Glauber dynamics of a lattice gas on the triangular lattice

Every site of the triangular lattice (each site has 6 neighbours) has a particle (●) or none (○). A configuration's weight has a factor 1/2 per bond with both ends occupied and 1/2 per particle. At rate 1 each site is redrawn given the rest. Bound the generator's least nonzero decay rate Δ, for all large periodic systems whose sides are multiples of 6 cells.

All bounds and ranges are rounded outwards (lower limits down, upper ones up). The percentage width comes from the printed bounds.

Dobrushin's bound. A one-site difference between two coupled copies heals at rate 1. It spreads to a neighbour no faster than its influence, the total variation by which it changes that neighbour's law. So Δ ≥ 1 − Σ influence. Throughout, outside neighbours are treated as independent, even if shared or adjacent, which only adds cases. A site's law, as one neighbour (the partner) changes, with one row for each value of its odds:
other neighbours | odds ●:○ without the partner | P(●) if the partner is ●, ○ | influence
●●●●● | 1:64 | 1/129, 1/65 | 64/8385
●●●●○ | 1:32 | 1/65, 1/33 | 32/2145
●●●○○ | 1:16 | 1/33, 1/17 | 16/561
●●○○○ | 1:8 | 1/17, 1/9 | 8/153
●○○○○ | 1:4 | 1/9, 1/5 | 4/45
○○○○○ | 1:2 | 1/5, 1/3 | 2/15
Here 1 − (6·2/15) gives Δ ≥ 1/5.

Pairs. Minus the generator is a sum H of projectors hₓ = 1 − (conditional average over site x), which commute unless adjacent, so H² ≥ H + Σ{h,h′} over bonds. Also {h,h′} ≥ −c(h + h′), with c the two sites' maximal correlation given the rest. The largest distinct values:
their odds without each other | joint weights | c²
1:2, 1:2 | [[1,4], [4,8]] | 8²/(5·12·5·12) = 4/225
So the largest c equals the largest influence, and this gains nothing on Dobrushin.

The coefficient of h may depend on the other sites, which h leaves alone. An exact check shows {h,h′} + ah + a′h′ ≥ 0 with these a, listed by the site's odds without its partner, for partner ●, ○:
1:64 → 0.08, 0.01; 1:32 → 0.12, 0.02; 1:16 → 0.15, 0.03; 1:8 → 0.18, 0.05; 1:4 → 0.22, 0.08; 1:2 → 0.25, 0.11
Over its bonds, a site's a add up to 6·0.08 = 0.48 amid ●●●●●●; 0.01 + 5·0.12 = 0.61 amid ●●●●●○; 2·0.02 + 4·0.15 = 0.64 amid ●●●●○○; 3·0.03 + 3·0.18 = 0.63 amid ●●●○○○; 4·0.05 + 2·0.22 = 0.64 amid ●●○○○○; 5·0.08 + 0.25 = 0.65 amid ●○○○○○; 6·0.11 = 0.66 amid ○○○○○○. The largest possible sum is 0.66, so Δ ≥ 0.34.

Clusters. A semidefinite program shares the products in H² among the bonds and the connected sets of k sites, so that each set's Σb{h,h′} + Σah is ≥ 0 for every boundary. Then Δ ≥ 1 − Σa, summed over the sets that contain a site.
k | shapes | boundary cases | Δ ≥ (each a constant) | Δ ≥ (each a depends on the neighbours) | unknowns in the latter | seconds
2 | 1 | 21 | 0.199 | 0.398 | 12 | 0.05
3 | 2 | 161 | 0.601 | 0.655 | 57 | 0.3
4 | 4 | 1220 | 0.617 | 0.661 | 180 | 17
Without the positive products of non-neighbours, k = 4 gives 0.658.

Upper bound. Δ ≤ ⟨H²⟩/⟨H⟩ for any test function. Take Σεₓuₓ, with u = 1, 0 on ●, ○ and ε having phases in multiples of π/3 whose differences have mean cosine −1/2 (averaging over the pattern's symmetric images gives every such bond that mean). With dₓ = hₓuₓ, the ratio is 1 + 2Σ_bonds Re(ε*ε′)⟨dd′⟩/Σ_sites |ε|²⟨d²⟩. Each average lies between its extremes over all boundary conditions of a surrounding patch:
patch | ⟨d²⟩ | ⟨dd′⟩ | Δ ≤
10 sites (0.02 s) | 0.133 to 0.193 | 0.0121 to 0.0228 | 0.812
14 sites (0.04 s) | 0.135 to 0.175 | 0.0123 to 0.0199 | 0.790
20 sites (0.4 s) | 0.14 to 0.154 | 0.0126 to 0.0164 | 0.755
Per cell, the last is 1 + (−3·0.0126)/(0.154). So 0.661 ≤ Δ ≤ 0.755, a width of 12% of the upper bound.